Binary alloy on the square lattice, with V₁, V₂, V₃ and W

The infinite square lattice consists of the integer points (x, y), with metric R² = x² + y². Each site has an occupation n = 0 or 1, and H = Σ V nᵢnⱼ + Σ W nᵢnⱼnₖ, counting each pair once, with couplings labelled by symmetry class. A solute atom has n = 1, and a host atom n = 0. W acts on every image of the triangle (0,0), (1,0), (2,1) (8 per site).

class | R² | example | pairs per site
1 | 1 | (0,0) to (1,0) | 2
2 | 2 | (0,0) to (1,1) | 2
3 | 4 | (0,0) to (2,0) | 2

Bound the least energy per site E₀ at each concentration θ from 0 to 1, for (V₁, V₂, V₃, W) = (20, 17, −12, 3), (12, 4, 1, −1), (12, 12, 4, −1), (10, 2, 3, −2) and (20, −2, 12, 1).

With spatial averages θ = ⟨n⟩, P = ⟨nᵢnⱼ⟩ and T = ⟨nᵢnⱼnₖ⟩, the energy per site is E = 2V₁P₁ + 2V₂P₂ + 2V₃P₃ + 8WT. An inequality that holds in every state of a small cluster can be averaged over all the cluster's symmetry images. That makes it a linear constraint on these moments in any configuration, periodic or not. Below, a, b, c, … are the values on a cluster's sites, in order, and brackets give the classes of their pairs. Coexisting domains of two structures attain the chord between their points (θ, E). Kanamori's method proves a chord to be E₀ by writing E minus the chord as a sum of nonnegative terms.

For (20, 17, −12, 3), E = 40P₁ + 34P₂ − 24P₃ + 24T. A search of periodic cells suggests these structures, with moments (θ, P₁, P₂, P₃, T):
I: the pure host; (0, 0, 0, 0, 0); E = 0
II: solute atoms only at (0,0), with periods (2,0), (0,2) (4-site 2×2 cell); (1/4, 0, 0, 1/4, 0); E = −6
III: solute atoms only where y ≡ 0 mod 2 (2-site cell); (1/2, 1/4, 0, 1/2, 0); E = −2
IV: host atoms only at (0,0), with periods (2,0), (0,2) (4-site 2×2 cell); (3/4, 1/2, 1/2, 3/4, 1/4); E = 25
V: the pure solute; (1, 1, 1, 1, 1); E = 74

On the pair a (0,0), b (2,0) [in class 3], L₁ = ⟨b(1−a)⟩ = θ − P₃ ≥ 0.
Chord I–II is exact, as E + 24θ = 24L₁ + 40P₁ + 34P₂ + 24T ≥ 0.
On the square a (0,0), b (1,0), c (0,1), d (1,1) [ab, ac, bd, cd in class 1; ad, bc in 2], the integer N = a+b+c+d has ⟨N⟩ = 4θ and ⟨N²⟩ = 4θ + 8P₁ + 4P₂, so (N−1)(N−2) ≥ 0 gives L₂ = 1 − 4θ + 4P₁ + 2P₂ ≥ 0.
Chord II–III is exact, as E − (16θ − 10) = 24L₁ + 10L₂ + 14P₂ + 24T ≥ 0.
On (0,0), (1,1) [in class 2], L₃ = ⟨(1−a)(1−b)⟩ = 1 − 2θ + P₂ ≥ 0.
On the sites of L₂, N = a+b+c+d has ⟨N⟩ = 4θ and ⟨N²⟩ = 4θ + 8P₁ + 4P₂, so (N−2)(N−3) ≥ 0 gives L₄ = 3 − 8θ + 4P₁ + 2P₂ ≥ 0.
On a (−1,−1), b (0,0), c (1,0), d (0,1) [ab, cd in class 2; abc, abd in T], L₅ = ⟨abcd + a(1−b)(1−c)(1−d) + (1−a)(1−c)(1−d)⟩ = 1 − 2θ + 2T ≥ 0.
Chord III–IV is exact, as E − (108θ − 56) = 24L₁ + 14L₃ + 10L₄ + 12L₅ ≥ 0.
On (0,0), (1,0) [in class 1], L₆ = ⟨(1−a)(1−b)⟩ = 1 − 2θ + P₁ ≥ 0.
On (0,0), (1,0), (2,1) [ab in 1; bc in 2; abc in T], L₇ = ⟨b(1−a)(1−c)⟩ = θ − P₁ − P₂ + T ≥ 0.
Chord IV–V is exact, as E − (196θ − 122) = 24L₁ + 58L₃ + 64L₆ + 24L₇ ≥ 0.

The formation energies E − 74θ are −49/2 (II), −39 (III) and −61/2 (IV). A linear program at fixed θ also bounds E₀, starting from the range that the one-site moment leaves each term alone (Fréchet's inequalities). The table gives its bound at the θ of II, III and IV as larger clusters are admitted, and the worst gap there, relative to the 35/2 by which III beats a random arrangement with the same θ, which has E = 31/2.

θ | 1/4 | 1/2 | 3/4 | gap
each term alone (Fréchet) | −6 | −12 | 25 | 57%
plus L on ≤ 3 sites | −6 | −12 | 25 | 57%
plus L on ≤ 4 sites | −6 | −2 | 25 | 0

For (12, 4, 1, −1), E = 24P₁ + 8P₂ + 2P₃ − 8T. The candidates are:
I: θ = 0, E = 0
VI: solute atoms only where 2x − y ≡ 0 mod 5 (5-site √5×√5 cell); (1/5, 0, 0, 0, 0); E = 0
VII: solute atoms only where 2x + y ≡ 0 mod 4 (4-site cell); (1/4, 0, 0, 1/8, 0); E = 1/4
VIII: solute atoms only where x − y ≡ 0 mod 3 (3-site cell); (1/3, 0, 1/6, 0, 0); E = 4/3
IX: solute atoms only where 2x + y ≡ 0, 1 mod 4 (4-site cell); (1/2, 1/8, 1/4, 1/4, 1/8); E = 9/2
X: host atoms only where x − y ≡ 0 mod 3 (3-site cell); (2/3, 1/3, 1/2, 1/3, 1/3); E = 10
V: θ = 1, E = 26

On (0,0), (1,0), (2,1) [ab in class 1; abc in T], L₈ = ⟨ab(1−c)⟩ = P₁ − T ≥ 0.
Chord I–VI is exact, as E = 8L₈ + 16P₁ + 8P₂ + 2P₃ ≥ 0.
On the centred square a (0,−1), b (−1,0), c (0,0), d (1,0), e (0,1) [ac, bc, cd, ce in 1; ab, ad, be, de in 2; ae, bd in 3], N = a+b+c+d+e has ⟨N⟩ = 5θ and ⟨N²⟩ = 5θ + 8P₁ + 8P₂ + 4P₃, so (N−1)(N−2) ≥ 0 gives L₉ = 1 − 5θ + 4P₁ + 4P₂ + 2P₃ ≥ 0.
Chord VI–VII is exact, as E − (5θ − 1) = 8L₈ + L₉ + 12P₁ + 4P₂ ≥ 0.
Chord VII–VIII is exact, as E − (13θ − 3) = 2L₂ + 8L₈ + L₉ + 4P₁ ≥ 0.
On the sites of L₉, N = a+b+2c+d+e has ⟨N⟩ = 6θ and ⟨N²⟩ = 8θ + 16P₁ + 8P₂ + 4P₃, so (N−2)(N−3) ≥ 0 gives L₁₀ = 3 − 11θ + 8P₁ + 4P₂ + 2P₃ ≥ 0.
Chord VIII–IX is exact, as E − (19θ − 5) = 2L₂ + 8L₈ + L₁₀ ≥ 0.
On (0,0), (1,0), (2,0) [ab, bc in 1; ac in 3], (a+b+c−1)(a+b+c−2) ≥ 0 gives L₁₁ = 1 − 3θ + 2P₁ + P₃ ≥ 0.
On a (−1,−1), b (0,0), c (1,0), d (0,1) [bc, bd in 1; ab, cd in 2; abc, abd in T], L₁₂ = ⟨a(1−c)(1−d) + bcd(1−a) + (1−a)(1−b)(1−c)(1−d)⟩ = 1 − 3θ + 2P₁ + 2P₂ − 2T ≥ 0.
Chord IX–X is exact, as E − (33θ − 12) = 3L₄ + 6L₈ + 2L₁₁ + L₁₂ ≥ 0.
On the sites of L₁, L₁₃ = ⟨(1−a)(1−b)⟩ = 1 − 2θ + P₃ ≥ 0.
Chord X–V is exact, as E − (48θ − 22) = 16L₆ + 4L₁₂ + 2L₁₃ ≥ 0.
The formation energies E − 26θ are −26/5 (VI), −25/4 (VII), −22/3 (VIII), −17/2 (IX) and −22/3 (X). At θ = 1/2 the linear program's bound, with Fréchet's inequalities always kept, drops from 9/2 to 3 without L₈. No other single L matters there.

For (12, 12, 4, −1), E = 24P₁ + 24P₂ + 8P₃ − 8T. The candidates are:
I: θ = 0, E = 0
VI: θ = 1/5, E = 0
VII: θ = 1/4, E = 1
XI: solute atoms only where 2x − y ≡ 0, 1 mod 5 (5-site √5×√5 cell); (2/5, 1/10, 1/10, 1/10, 1/20); E = 26/5
III: θ = 1/2, E = 10
XII: host atoms only where 2x − y ≡ 0, 1 mod 5 (5-site √5×√5 cell); (3/5, 3/10, 3/10, 3/10, 1/5); E = 76/5
XIII: host atoms only where 2x − y ≡ 0 mod 5 (5-site √5×√5 cell); (4/5, 3/5, 3/5, 3/5, 1/2); E = 148/5
V: θ = 1, E = 48

Chord I–VI is exact, as E = 8L₈ + 16P₁ + 24P₂ + 8P₃ ≥ 0.
Chord VI–VII is exact, as E − (20θ − 4) = 8L₈ + 4L₉ + 8P₂ ≥ 0.
On a (0,−1), b (1,0), c (2,0), d (1,1), e (2,1), f (0,2), add these lines, whose means follow the arrows:
  −(b + c + d + e) → −4θ
  bc + bd + ce + de → 4P₁
  ab + be + cd + df → 4P₂
  −(abc + abd + bdf + def) → −4T
Over 2⁶ states the least sum is −1, so L₁₄ = 1 − 4θ + 4P₁ + 4P₂ − 4T ≥ 0.
Chord VII–XI is exact, as E − (28θ − 6) = 4L₉ + 2L₁₄ ≥ 0.
On the sites of L₉, N = a+b+c+d+e has ⟨N⟩ = 5θ and ⟨N²⟩ = 5θ + 8P₁ + 8P₂ + 4P₃, so (N−2)(N−3) ≥ 0 gives L₁₅ = 3 − 10θ + 4P₁ + 4P₂ + 2P₃ ≥ 0.
Chord XI–III is exact, as E − (48θ − 14) = 2L₁₄ + 4L₁₅ ≥ 0.
Chord III–XII is exact, as E − (52θ − 16) = 4L₁₂ + 4L₁₅ ≥ 0.
On the sites of L₉, N = a+b+c+d+e has ⟨N⟩ = 5θ and ⟨N²⟩ = 5θ + 8P₁ + 8P₂ + 4P₃, so (N−3)(N−4) ≥ 0 gives L₁₆ = 6 − 15θ + 4P₁ + 4P₂ + 2P₃ ≥ 0.
Chord XII–XIII is exact, as E − (72θ − 28) = 4L₁₂ + 4L₁₆ ≥ 0.
Chord XIII–V is exact, as E − (92θ − 44) = 16L₃ + 16L₆ + 4L₁₂ + 8L₁₃ ≥ 0.
The formation energies E − 48θ are −48/5 (VI), −11 (VII), −14 (XI), −14 (III), −68/5 (XII) and −44/5 (XIII). At θ = 2/5 the linear program's bound drops from 26/5 to 24/5 without L₁₄. No other single L matters there.

For (10, 2, 3, −2), E = 20P₁ + 4P₂ + 6P₃ − 16T. The candidates are:
I: θ = 0, E = 0
VI: θ = 1/5, E = 0
VIII: θ = 1/3, E = 2/3
XIV: solute atoms only at (0,0), (2,0), (1,1), (1,2), with periods (3,0), (0,3) (9-site 3×3 cell); (4/9, 1/9, 2/9, 1/9, 1/9); E = 2
X: θ = 2/3, E = 16/3
V: θ = 1, E = 14

Chord I–VI is exact, as E = 16L₈ + 4P₁ + 4P₂ + 6P₃ ≥ 0.
Chord VI–VIII is exact, as E − (5θ − 1) = 16L₈ + L₉ + 4P₃ ≥ 0.
On a (0,−1), b (1,0), c (2,0), d (0,1) [bc in 1; ad in 3; abc, bcd in T], L₁₇ = ⟨abd(1−c) + ad(1−b) + bc(1−a)(1−d)⟩ = P₁ + P₃ − 2T ≥ 0.
On a (0,−1), b (0,0), c (1,0), d (2,0), e (0,1), add:
  −(a + b + c + e) → −4θ
  ab + bc + be + cd → 4P₁
  ac + ce → 2P₂
  ae → P₃
  −(acd + cde) → −2T
Over 2⁵ states the least sum is −1, so L₁₈ = 1 − 4θ + 4P₁ + 2P₂ + P₃ − 2T ≥ 0.
Chord VIII–XIV is exact, as E − (12θ − 10/3) = (20/3)L₈ + (4/3)L₁₁ + (8/3)L₁₇ + 2L₁₈ ≥ 0.
On a (0,−2), b (0,−1), c (−2,0), d (−1,0), e (1,0), f (2,0), g (0,1), k (0,2), add:
  −4(b + d + e + g) → −16θ
  3(ab + cd + ef + gk) → 12P₁
  4(bd + be + dg + eg) → 16P₂
  4(bg + de) → 8P₃
  −3(abd + abe + bcd + bef + cdg + dgk + efg + egk) → −24T
Over 2⁸ states the least sum is −4, so L₁₉ = 1 − 4θ + 3P₁ + 4P₂ + 2P₃ − 6T ≥ 0.
Chord XIV–X is exact, as E − (15θ − 14/3) = (28/3)L₈ + (11/3)L₁₁ + (1/3)L₁₇ + L₁₉ ≥ 0.
Chord X–V is exact, as E − (26θ − 12) = 4L₆ + 12L₈ + 2L₁₂ + 6L₁₃ ≥ 0.
The formation energies E − 14θ are −14/5 (VI), −4 (VIII), −38/9 (XIV) and −4 (X).

For (20, −2, 12, 1), E = 40P₁ − 4P₂ + 24P₃ + 8T. The candidates are:
I: θ = 0, E = 0
VIII: θ = 1/3, E = −2/3
XV: solute atoms only where x + y ≡ 0 mod 2 (2-site √2×√2 cell); (1/2, 0, 1/2, 1/2, 0); E = 10
XVI: host atoms only at (0,0), (2,0), (1,1), (1,2), with periods (3,0), (0,3) (9-site 3×3 cell); (5/9, 2/9, 1/3, 2/9, 1/9); E = 124/9
X: θ = 2/3, E = 22
XVII: host atoms only where x − y ≡ 0 mod 4 (4-site cell); (3/4, 1/2, 5/8, 1/2, 3/8); E = 65/2
XVIII: host atoms only at (0,0), with periods (2,2), (2,−2) (8-site 2√2×2√2 cell); (7/8, 3/4, 3/4, 3/4, 5/8); E = 50
V: θ = 1, E = 68

On (0,0), (2,0), (1,1) [ac, bc in 2; ab in 3], (a+b−c)(a+b−c−1) ≥ 0 gives L₂₀ = θ − 2P₂ + P₃ ≥ 0.
Chord I–VIII is exact, as E + 2θ = 2L₂₀ + 40P₁ + 22P₃ + 8T ≥ 0.
On the sites of L₁₈, add:
  −(a + c + d + e) − 2b → −6θ
  ab + bc + be → 3P₁
  ae + bd → 2P₃
  acd + cde → 2T
Over 2⁵ states the least sum is −2, so L₂₁ = 2 − 6θ + 3P₁ + 2P₃ + 2T ≥ 0.
Chord VIII–XV is exact, as E − (64θ − 22) = 14L₁₁ + 2L₂₀ + 4L₂₁ ≥ 0.
On the sites of L₁₈, add:
  c − (a + d + e) − 2b → −4θ
  ab + be − cd → P₁
  −(ac + ce) → −2P₂
  ae + bd → 2P₃
  acd + cde → 2T
Over 2⁵ states the least sum is −2, so L₂₂ = 2 − 4θ + P₁ − 2P₂ + 2P₃ + 2T ≥ 0.
Chord XV–XVI is exact, as E − (68θ − 24) = 16L₁₁ + 2L₂₁ + 2L₂₂ ≥ 0.
On a (0,0), b (1,0), c (2,0), d (0,1), e (1,1), f (2,1), g (1,2), add:
  −2e − 3(d + f + g) − 5(a + c) − 6b → −27θ
  2(ab + ad + bc + be + cf) − eg → 9P₁
  dg + fg − (ae + ce) → 0, in class 2
  3ac + 2bg + df → 6P₃
  2(aeg + ceg) + abf + aef + bcd + cde − (adg + cfg) → 6T
Over 2⁷ states the least sum is −11, so L₂₃ = 11 − 27θ + 9P₁ + 6P₃ + 6T ≥ 0.
Chord XVI–X is exact, as E − (74θ − 82/3) = 16L₁₁ + 2L₂₂ + (2/3)L₂₃ ≥ 0.
On a (0,0), b (1,0), c (2,0), d (0,1), e (2,1), add:
  −b − 2(a + c + d + e) → −9θ
  ad + ce → 2P₁
  ac + de → 2P₃
  abe + bcd → 2T
Over 2⁵ states the least sum is −4, so L₂₄ = 4 − 9θ + 2P₁ + 2P₃ + 2T ≥ 0.
Chord X–XVII is exact, as E − (126θ − 62) = 34L₆ + 16L₁₃ + 2L₂₂ + 2L₂₄ ≥ 0.
On a cluster of 10 sites, optimized weights (not listed), checked on all 2¹⁰ states, give L₂₅ = 28 − 53θ + 4P₁ + P₂ + 8P₃ + 14T ≥ 0.
Chord XVII–XVIII is not proved: E − (140θ − 1088/15) = (216/5)L₆ + (64/15)L₇ + (328/15)L₁₃ + (4/15)L₂₅ ≥ 0 falls 1/30 short, at moments (13/15, 11/15, 11/15, 11/15, 3/5) for which no structure was found.
Chord XVIII–V is exact, as E − (144θ − 76) = 4L₃ + 48L₆ + 8L₇ + 24L₁₃ ≥ 0.
The formation energies E − 68θ are −70/3 (VIII), −24 (XV), −24 (XVI), −70/3 (X), −37/2 (XVII) and −19/2 (XVIII). At θ = 1/3 the linear program's bound drops from −2/3 to −4/3 without L₂₀. No other single L matters there.

The searches whose results were kept took 1 s.